Pairing of 78 active spin-½ fermions in momentum shells of a periodic cube: quasi-spin bounds

The model keeps six levels at ε = 0, 1, 2, 3, 4, 5 (in model units), with room for Ω = 1, 6, 12, 8, 6, 24 time-reversed pairs. All 78 spin-½ fermions are paired (seniority 0). With p_j pairs in level j, and S₊ = Σ S_j₊ creating a pair in any state,
H = 2 p₂ + 4 p₃ + 6 p₄ + 8 p₅ + 10 p₆ − G S₊S₋, G = 0.25.
Bound the lowest energy E in this sector.

Bounds are rounded outwards (lower ones down, upper ones up), and the terms that go into them to the safe side. Gaps come from the printed numbers, unless stated otherwise.

The levels are quasi-spins 1/2, 3, 6, 4, 3, 12, with S_j₊S_j₋ = p_j(Ω_j − p_j + 1). The Fermi sea p = (1, 6, 12, 8, 6, 6) gives E ≤ 216 − 0.25·(1·1 + 6·1 + 12·1 + 8·1 + 6·1 + 6·19) = 179.25. The total quasi-spin is ≤ 57/2, so its Casimir gives S₊S₋ ≤ 39·19 = 741 and E ≥ 216 − 0.25·741 = 30.75. The state φ that attains 741 fills each level to 13/19, and has energy (13/19)·396 − 185.25 ≤ 85.7.

Schur complement. The state φ draws 39 of 57 places without replacement, so its energy variance is (39·18/56)·[3288/57 − (396/57)²] ≤ 118.07. Orthogonal to φ the quasi-spin is ≤ 55/2, so S₊S₋ ≤ 38·18 and H ≥ 216 − 0.25·684 = 45. With φ's energy rounded down, the lower root of (85.69 − E)(45 − E) = 118.07 gives E ≥ 42.2.

Cauchy–Schwarz. Here the hole ordering S₊S₋ = S₋S₊ + 21 does better. With weights w = 0.02, 0.09, 0.2, 0.14, 0.11, 0.44 of sum 1, S₋S₊ ≤ Σ S_j₋S_j₊/w_j, so H ≥ Σ f_j(p_j) − 5.25 with convex f_j:
f₁ = −(0.25/0.02)(p + 1)(1 − p), increments 12.5
f₂ = 2 p − (0.25/0.09)(p + 1)(6 − p), increments −9.1, −3.6, 2.0, 7.6, 13.1, 18.7
f₃ = 4 p − (0.25/0.2)(p + 1)(12 − p), increments −8.5, −6.0, −3.5, −1.0, …, 19.0
f₄ = 6 p − (0.25/0.14)(p + 1)(8 − p), increments −4.7, −1.1, 2.4, 6.0, 9.6, 13.1, 16.7, 20.3
f₅ = 8 p − (0.25/0.11)(p + 1)(6 − p), increments −1.1, 3.5, 8.0, 12.5, 17.1, 21.6
f₆ = 10 p − (0.25/0.44)(p + 1)(24 − p), increments −2.5, −1.4, −0.2, 0.9, …, 23.6
The 39 smallest increments end at 13.1 (next: 13.4) and give p = (1, 5, 9, 6, 4, 14), so E ≥ 0 − 6.67 − 1.5 + 11 + 9.27 + 54.77 − 5.25 ≥ 61.6.

Two-level pieces. Write H as a sum of five pieces, each with one step of the spectrum and a share of G, so that E is at least the sum of their minima. With q pairs above level k, a piece is tridiagonal in q, for two quasi-spins that Perron–Frobenius makes maximal.
k | piece | quasi-spins | q | lowest ≥
1 | 2 q − 0.0025 S₊S₋ | 1/2, 28 | 38 to 39 | 74.19
2 | 2 q − 0.0325 S₊S₋ | 7/2, 25 | 32 to 39 | 42.32
3 | 2 q − 0.065 S₊S₋ | 19/2, 19 | 20 to 38 | 1.07
4 | 2 q − 0.075 S₊S₋ | 27/2, 15 | 12 to 30 | −17.40
5 | 2 q − 0.075 S₊S₋ | 33/2, 12 | 6 to 24 | −25.66
Piece 1 has diagonal (74.1925, 76.245) and off-diagonal −0.0025·(√702). Shifted by −74.19, its pivots are 0.00250, 0.30 > 0.
Piece 2 has diagonal (44.0125, 46.305, 48.7275, 51.28, 53.9625, 56.775, 59.7175, 62.79) and off-diagonal −0.0325·(√4158, √6936, √8400, √8640, √7770, √5928, √3276). Shifted by −42.32, its pivots are 1.69, 1.39, 1.14, 1.16, 3.76, 12.3, 16.9, 20 > 0.
Summing all five, E ≥ 74.52.

Barta. No off-diagonal element of H is positive, so E is at least the least local energy Hψ/ψ of any ψ > 0. With the amplitude Π x_j^p_j on each placement of the 39 pairs, Hψ/ψ = Σ 2ε_j p_j − G[39 + (Σ p_j/x_j)(Σ (Ω_j − p_j) x_j)]. For x = 1, 0.905, 0.808, 0.721, 0.631, 0.536, the five lowest of the 7,307 fillings p and the highest are
(1, 6, 8, 0, 0, 24): 284 − 0.25·(39 + 62.307·12.786) ≥ 75.08
(1, 0, 8, 0, 6, 24): 320 − 0.25·(39 + 65.186·14.43) ≥ 75.09
(0, 0, 9, 0, 6, 24): 324 − 0.25·(39 + 65.424·14.622) ≥ 75.09
(0, 0, 8, 1, 6, 24): 326 − 0.25·(39 + 65.573·14.709) ≥ 75.12
(1, 0, 7, 1, 6, 24): 322 − 0.25·(39 + 65.3352·14.517) ≥ 75.13
(0, 0, 12, 8, 6, 13): 274 − 0.25·(39 + 59.71·12.326) ≥ 80.25
So E ≥ 75.08.

The projected BCS state (S₁₊ + 0.89 S₂₊ + 0.79 S₃₊ + 0.69 S₄₊ + 0.6 S₅₊ + 0.52 S₆₊)³⁹|0⟩/39! has a squared norm of about 0.877, the t³⁹ coefficient of (1 + t) (1 + 0.7921 t)⁶ (1 + 0.6241 t)¹² (1 + 0.4761 t)⁸ (1 + 0.36 t)⁶ (1 + 0.2704 t)²⁴. It has ⟨p⟩ ≈ 0.846, 4.88, 9.29, 5.78, 3.97, 14.2 and, from unrounded values, Σ 2ε_j⟨p_j⟩ ≤ 255.7405 and ⟨S₊S₋⟩ ≥ 711.8966, so E ≤ 255.7405 − 0.25·711.8966 ≤ 77.767. Barta's least and greatest local energies Hψ/ψ for a converged ψ > 0 (7,307 components, 0.2 s) give 77.762 ≤ E ≤ 77.763, with ⟨p⟩ ≈ 0.848, 4.89, 9.30, 5.79, 3.98, 14.2. That upper bound is a gain of 101.487 on the sea, of which this projected state misses 0.0039%.

The column G = 0.25 gives the gap from each lower bound above to 77.763, as a share of that gain. The other two use their own gains, and retuned, unrounded bounds.
method | G = 0.0625 | G = 0.25 | G = 1 | time
Casimir | 356% | 46% | 9.8% | <1 ms
Schur | 339% | 35% | 1.4% | <1 ms
Cauchy–Schwarz | 21% | 16% | 14% | 0.2 s
two-level pieces | 45% | 3.2% | 0.20% | 0.1 s
Barta | 43% | 2.6% | 0.14% | 0.1 s